Weighted clusters for the spin-1 bilinear-biquadratic model on a 1/8-depleted square lattice, J = (1, 0.2), b = −1

Spins 1 sit on an infinite square lattice with 1/8 of its sites removed. Its 2D cell has seven sites (A1, A2, B, C1 to C4), and C4(1,0) is C4 shifted by (1,0) cells. Each cell's twelve bonds form two symmetry classes:
class 1, J₁ = 1: A1–C1, A1–C2, A1–C3, A1–C4(1,0), A2–C1, A2–C2(0,−1), A2–C3(−1,−1), A2–C4 (making a connected net)
class 2, J₂ = 0.2: B–C1, B–C2, B–C3(−1,0), B–C4 (making four-arm stars)
H = Σ J [Sᵢ·Sⱼ + b (Sᵢ·Sⱼ)²] counts each bond once, with b = −1 and ħ = 1. Bound the ground-state energy per site, e.

Bounds are rounded outwards (lower ones down, upper ones up). Unless stated otherwise, gaps and percentages come from the printed numbers.

Let c₁, c₂ be the means of ⟨S·S⟩ over each class and q₁, q₂ those of ⟨(S·S)²⟩ over each class. Then e = (8/7)c₁ + (4/35)c₂ − (8/7)q₁ − (4/35)q₂. One bond has S·S = −2, −1, 1 at total spin 0, 1, 2, with levels −6, −2, 0 in class 1; −1.2, −0.4, 0 in class 2. Term by term, e ≥ −(8/7) × 6 − (4/7) × 1.2 > −7.5429.

Any state bounds e from above. These repeat a unit along the given cell vectors, perhaps with commuting or disjoint gates on top, so that interval arithmetic can evaluate them on the infinite lattice.
optimized unit | repeated by | e ≤
seven unentangled spins | (1,0) (0,1) | −3.7714
one 10-site and two 9-site clusters | (2,0) (0,2) | −4.1961
one 10-site and two 9-site clusters joined by seven 3-site and two 2-site gates | (2,0) (0,2) | −4.3576

For Anderson's cluster bound, spread one cell's total couplings, 8 for c₁, 0.8 for c₂, −8 for q₁ and −0.8 for q₂, over the matching terms in a cluster, to make an operator W. Averaged over its symmetry copies, ⟨W⟩ = 7e in the ground state, so e ≥ λ/7 for its lowest eigenvalue λ. The weights can be tuned, and other terms added with weights that cancel over equivalent places, since neither changes that average. These are six of 38 clusters tried with tuned weights, each the best trade-off of bound and simplicity in its size range, except IV, picked as a weaker contrast:
I, C1 with its three neighbours: C1, B, A1, A2
II, A1 with three of its four neighbours and one further site: A1, C1, C2, C3, B
III, a class-1 bond with four of its five neighbours and one further site: A1, C1, B, C2, C4(1,0), C3, C4
IV, a square with two of its six neighbours and one further site: A1, C1, B, C2, C4, C3(−1,0), A1(−1,0)
V, a square with four of its six neighbours: A1, C1, B, C2, C3, C4(1,0), C4, C3(−1,0)
VI, a square with its six neighbours: A1, C1, B, C2, A2, A2(0,1), C4, C3(−1,0), C3, C4(1,0)

The table has certified lower bounds on e, with the number of free weights in brackets. The gap is from a row's best bound to the best trial state's energy, relative to 2.6814, that state's depth below the infinite-temperature energy −176/105.
cluster | sites | bonds by class | equal weights | tuned weights | added pair terms | added four-site terms | gap | seconds
I | 4 | 2+1 | −5.2165 | none free | none free | none free | 32% | <0.1
II | 5 | 3+2 | −4.8550 | −4.8543 (6) | none free | −4.8543 (7) | 19% | 0.1
III | 7 | 4+3 | −4.5602 | −4.5532 (10) | −4.5174 (20) | −4.5169 (44) | 5.9% | 2
IV | 7 | 4+4 | −5.3531 | none free | −5.1086 (2) | −5.0903 (4) | 27% | 0.5
V | 8 | 4+4 | −4.5455 | −4.5395 (4) | −4.4981 (10) | −4.4973 (18) | 5.2% | 2
VI | 10 | 8+4 | −4.8167 | −4.5188 (8) | −4.4689 (20) | not run | 4.2% | 46
On VI, tuned weights close 65% of the gap from −4.8167 and added pair terms 11%. The 5 sites of II beat the 7 of IV by 0.236.

Number the sites of V from 1 to 8. Each row's terms share its weight evenly.
for | terms | equal weight | mean in a ground state of that W | tuned weight
c₁ | 1–2, 1–4 | 4 | −1.186 | 4.2
c₁ | 1–5, 1–6 | 4 | −1.202 | 3.8
c₂ | 2–3, 3–4 | 0.4 | −1.014 | 0.4
c₂ | 3–7, 3–8 | 0.4 | −1.303 | 0.4
q₁ | 1–2, 1–4 | −4 | 2.421 | −4
q₁ | 1–5, 1–6 | −4 | 2.444 | −4
q₂ | 2–3, 3–4 | −0.4 | 2.120 | −0.6
q₂ | 3–7, 3–8 | −0.4 | 2.572 | −0.2
Equal weights let q₂ be 2.120 on 2–3 but 2.572 on the equivalent 3–7. Tuning gives these two terms the weights −0.30 and −0.10, and both means become 2.311 in a mixture of the tuned W's lowest states. For total Sᶻ = 2, 3, 4, 5, 6, W's lowest levels are −31.7770, −31.7770, −31.7770, −30.0575, −29.0868, and no other sector goes below the least of them. With these rounded weights, interval Cholesky factorization proves W ≥ −31.7771, so e ≥ −4.5396. The table's −4.5395 comes from a separate certificate, with the weights tuned to seven decimals.

That optimum still tells apart operators that the lattice makes equivalent. Added terms equalize the sets (a) and (b) in turn.
set | added terms | mean just before its turn | weight
(a) | S·S on 2–4 | 0.957 | 2.58
(a) | S·S on 2–7, 4–8 | 0.911 | −4.74
(a) | S·S on 5–6 | 0.963 | 2.08
(a) | S·S on 7–8 | 0.989 | 0.08
(b) | (S·S)² on 2–4 | 1.063 | 5.44
(b) | (S·S)² on 2–7, 4–8 | 1.018 | −5.18
(b) | (S·S)² on 5–6 | 1.074 | 0.25
(b) | (S·S)² on 7–8 | 1.047 | −0.51
The eight earlier weights are now 2.99, 5.01, 0.27, 0.53, −5.28, −2.72, −0.8, 0. With this rounding, W ≥ −31.4919, so e ≥ −4.4989, a gain of 0.0407. With unrounded weights, the two steps bring 47% and 53% of the gain. The table's −4.4981 comes from a separate certificate, with the weights tuned to seven decimals.

The best lower bound is the table's entry for VI with added pair terms, whose certificate isn't printed. So −4.4689 ≤ e ≤ −4.3576, which is 0.5862 to 0.6975 below the unentangled state's −3.7714.
uncertified mean | optimum of cluster VI | best trial state | difference × coefficient in e
c₁ | −1.1734 | −1.1532 | 0.0231
c₂ | −1.1518 | −1.0183 | 0.0153
q₁ | 2.3943 | 2.3497 | 0.0510
q₂ | 2.2730 | 2.0823 | 0.0218
The last column adds up to 0.1112, which differs from cluster VI's gap of 0.1113 owing to rounding.

Retuning cluster V, without added terms, at other values of b gives these bounds, beside its uncertified means:
b | e ≥ | c₁ | c₂ | q₁ | q₂
−1.75 | −6.8381 | −1.15 | −1.15 | 2.46 | 2.34
−1.5 | −6.0689 | −1.16 | −1.16 | 2.45 | 2.33
−1.25 | −5.3025 | −1.18 | −1.16 | 2.44 | 2.32
−0.75 | −3.7814 | −1.21 | −1.18 | 2.41 | 2.29
−0.5 | −3.0303 | −1.23 | −1.19 | 2.39 | 2.27
0 | −1.5633 | −1.25 | −1.20 | 2.28 | 2.22
Used as a trial state at another b, the original ground state has energy e + ((8/7)q₁ + (4/35)q₂)(b + 1), which can't be below that row's bound. Since e ≤ −4.3576, b = 0 gives (8/7)q₁ + (4/35)q₂ ≥ (−1.5633 + 4.3576)/1 ≥ 2.794 and b = −1.75 gives (8/7)q₁ + (4/35)q₂ ≤ (−6.8381 + 4.3576)/(−0.75) ≤ 3.308.